Building the Kantorovich potential of seven electrons on 13 sites of a honeycomb lattice

A finite lattice model has seven electrons, at most one per site. Along two unit vectors at 60°, the sites are A (3,0), B (5,0), C (3,1), D (4,1), E (6,1), F (4,2), G (5,2), H (2,3), J (3,3), K (0,4), L (1,4), M (3,4), P (4,4):

    A   B
     C D   E
        F G
     H J
  K L   M P

The Coulomb pair energy 60/r is rounded to w = 60, 35, 30, 23, 20, 17, 17, 15, 14, 13, 12 at squared distances r² = 1, 3, 4, 7, 9, 12, 13, 16, 19, 21, 27. The mean occupations are ρ = A 0.25, B 0.3, C 0.35, D 0.45, E 0.35, F 0.6, G 0.55, H 0.6, J 0.85, K 0.35, L 0.55, M 0.95, P 0.85. A plan is a mixture of configurations (lists of occupied sites) with these means, and V is the least mean repulsion of any plan. No quantum state with these occupations has less.

The pair energies are
   B  C  D  E  F  G  H  J  K  L  M  P
A 30 60 35 17 23 17 23 20 17 17 15 13
B    35 60 35 35 30 20 23 13 15 17 17
C       60 20 35 23 35 30 20 23 20 17
D          30 60 35 30 35 17 20 23 20
E             35 60 17 23 12 14 20 23
F                60 35 60 17 23 35 30
G                   23 35 14 17 30 35
H                      60 35 60 35 23
J                         23 35 60 35
K                            60 20 15
L                               30 20
M                                  60

Given any potential u on the sites, call a configuration's repulsion minus its sum of u its net energy. If c is the lowest of the 1716 net energies, averaging gives V ≥ c + Σ u_i ρ_i. Start from the Fermi–Amaldi potential, 6/7 of Σ_{j≠i} w_ij ρ_j, rounded: u = A 125, B 147, C 165, D 186, E 145, F 214, G 180, H 194, J 216, K 129, L 160, M 186, P 159. The lowest are ABEFHKM, BCEFHKM, with c = 506 − 125 − 147 − 145 − 214 − 194 − 129 − 186 = −634, so V ≥ −634 + 1239.95 = 605.95.

If every lowest configuration has at most k electrons in a set S, but ρ(S) > k, raising u on S by δ gains δ(ρ(S) − k), until a fuller configuration ties. Each step scans many sets for an S with a large gain. It lists the configurations that are lowest, then one that ties with them soonest and its present net energy.
1. S = JLM has ρ = 2.35 but gets 1 from ABEFHKM, BCEFHKM. ABEFJLP has 2 there, at 543 − 125 − 147 − 145 − 214 − 216 − 160 − 159 = −623, so δ = 11. Now u = (125, 147, 165, 186, 145, 214, 180, 194, 227, 129, 171, 197, 159), c = −645, V ≥ 620.8.
2. S = HJMP has ρ = 3.25 but gets at most 3 from ABEFHKM, ABEFJLP, ADEJLMP, BCEFHKM, BCEFJLP. DEHJKMP has 4 there, at 616 − 186 − 145 − 194 − 227 − 129 − 197 − 159 = −621, so δ = 24. Now u = (125, 147, 165, 186, 145, 214, 180, 218, 251, 129, 171, 221, 183), c = −717, V ≥ 626.8.
3. S = FGHJLM has ρ = 4.1 but gets 3 from ADEJLMP, DEHJKMP. ABGHJKM has 4 there, at 560 − 125 − 147 − 180 − 218 − 251 − 129 − 221 = −711, so δ = 6. Now u = (125, 147, 165, 186, 145, 220, 186, 224, 257, 129, 177, 227, 183), c = −735, V ≥ 633.4.
4. S = FJ has ρ = 1.45 but gets 1 from ABGHJKM, ADEJLMP, BCGJLMP, DEHJKMP. AEFHJKP has 2 there, at 556 − 125 − 145 − 220 − 224 − 257 − 129 − 183 = −727, so δ = 8. Now u = (125, 147, 165, 186, 145, 228, 186, 224, 265, 129, 177, 227, 183), c = −743, V ≥ 637.
5. S = FG has ρ = 1.15 but gets at most 1 from ABGHJKM, ADEJLMP, AEFHJKP, BCGJLMP, DEHJKMP. ABFGJLM has 2 there, at 627 − 125 − 147 − 228 − 186 − 265 − 177 − 227 = −728, so δ = 15. Now u = (125, 147, 165, 186, 145, 243, 201, 224, 265, 129, 177, 227, 183), c = −758, V ≥ 639.25.
6. S = DFHJMP has ρ = 4.3 but gets at most 4 from ABFGJLM, ABGHJKM, AEFHJKP, BCGJLMP. DGHJKMP has 5 there, at 663 − 186 − 201 − 224 − 265 − 129 − 227 − 183 = −752, so δ = 6. Now u = (125, 147, 165, 192, 145, 249, 201, 230, 271, 129, 177, 233, 189), c = −782, V ≥ 641.05.
7. S = ABCDFHLM has ρ = 4.05 but gets 3 from AEFHJKP, DGHJKMP. ADGJLMP has 4 there, at 607 − 125 − 192 − 201 − 271 − 177 − 233 − 189 = −781, so δ = 1. Now u = (126, 148, 166, 193, 145, 250, 201, 231, 271, 129, 178, 234, 189), c = −785, V ≥ 642.1.
8. S = BDE has ρ = 1.1 but gets at most 1 from ADGJLMP, AEFHJKP, AEFHLMP, AEFJLMP, AFGHJKM, AFGHKMP, AFGHLMP, CEFHKMP, CEFJLMP, DGHJKMP. DEFHKMP has 2 there, at 592 − 193 − 145 − 250 − 231 − 129 − 234 − 189 = −779, so δ = 6. Now u = (126, 154, 166, 199, 151, 250, 201, 231, 271, 129, 178, 234, 189), c = −791, V ≥ 642.7.
9. S = BCDHL has ρ = 2.25 but gets at most 2 from ADGJLMP, AEFHJKP, AEFHLMP, AEFJLMP, CEFHKMP, CEFJLMP, DEFHKMP, DGHJKMP. CEFHLMP has 3 there, at 610 − 166 − 151 − 250 − 231 − 178 − 234 − 189 = −789, so δ = 2. Now u = (126, 156, 168, 201, 151, 250, 201, 233, 271, 129, 180, 234, 189), c = −795, V ≥ 643.2.
10. S = ABCDFHJ has ρ = 3.4 but gets 3 from ADGJLMP, AEFHLMP, CEFHKMP, CEFHLMP, CEFJLMP, DEFHKMP, DEFHLMP, DGHJKMP. AEFHJLP has 4 there, at 606 − 126 − 151 − 250 − 233 − 271 − 180 − 189 = −794, so δ = 1. Now u = (127, 157, 169, 202, 151, 251, 201, 234, 272, 129, 180, 234, 189), c = −798, V ≥ 643.6.
11. S = BCD has ρ = 1.1 but gets at most 1 from ADGJLMP, AEFHJLP, AEFHLMP, BEFHJKM, BFGHJKM, BFHJKMP, CEFHKMP, CEFHLMP, CEFJLMP, DEFHKMP, DEFHLMP, DGHJKMP. BCFJLMP has 2 there, at 655 − 157 − 169 − 251 − 272 − 180 − 234 − 189 = −797, so δ = 1. Now u = (127, 158, 170, 203, 151, 251, 201, 234, 272, 129, 180, 234, 189), c = −799, V ≥ 643.7.
12. S = ABCDEFGHJP has ρ = 5.15 but gets 5 from ADGJLMP, BCFJLMP, BEFHJKM, BFGHJKM, BFHJKMP, CEFHKMP, CEFHLMP, CEFJLMP, DEFHKMP, DEFHLMP, DGHJKMP. ADGHJLP has 6 there, at 608 − 127 − 203 − 201 − 234 − 272 − 180 − 189 = −798, so δ = 1. Now u = (128, 159, 171, 204, 152, 252, 202, 235, 273, 129, 180, 234, 190), c = −804, V ≥ 643.85.

The lowest configurations can now be mixed into ρ, and such a plan attains the bound:
probability | configuration | repulsion | sum of u
0.15 | ADGJLMP | 607 | 1411
0.15 | BFGHJKM | 680 | 1484
0.15 | CEFJLMP | 648 | 1452
0.15 | DGHJKMP | 663 | 1467
0.1 | ADGHJMP | 662 | 1466
0.1 | BCFJLMP | 655 | 1459
0.1 | CEFHLMP | 610 | 1414
0.05 | BEFHJKP | 586 | 1390
0.05 | DEFHLMP | 643 | 1447
Hence V = 0.15·607 + 0.15·680 + 0.15·648 + 0.15·663 + 0.1·662 + 0.1·655 + 0.1·610 + 0.05·586 + 0.05·643 = 643.85, which is 79.34 below the mean field, Σ_{i<j} w_ij ρ_i ρ_j ≈ 723.19. Relative to that 79.34, the gap was 48% initially, 13% after step 3, 3.5% after step 6, 0.82% after step 9 and 0.19% after step 11.

Other starting points would have given:
trial potential | u, rounded | lowest | V ≥ | gap
zero | 0, 0, 0, 0, 0, 0, 0, 0, 0, 0, 0, 0, 0 | ABEHKMP, ABEJKLP | 477 | 210%
the Hartree potential Σ_{j≠i} w_ij ρ_j | 146, 171, 193, 217, 169, 250, 210, 226, 252, 150, 186, 217, 185 | CEFHKMP | 614.65 | 37%
the potential of ρ less the one unit of charge nearest the site (its own first) | 111, 136, 154, 184, 133, 226, 183, 202, 243, 114, 159, 214, 176 | ADGJLMP | 633.05 | 14%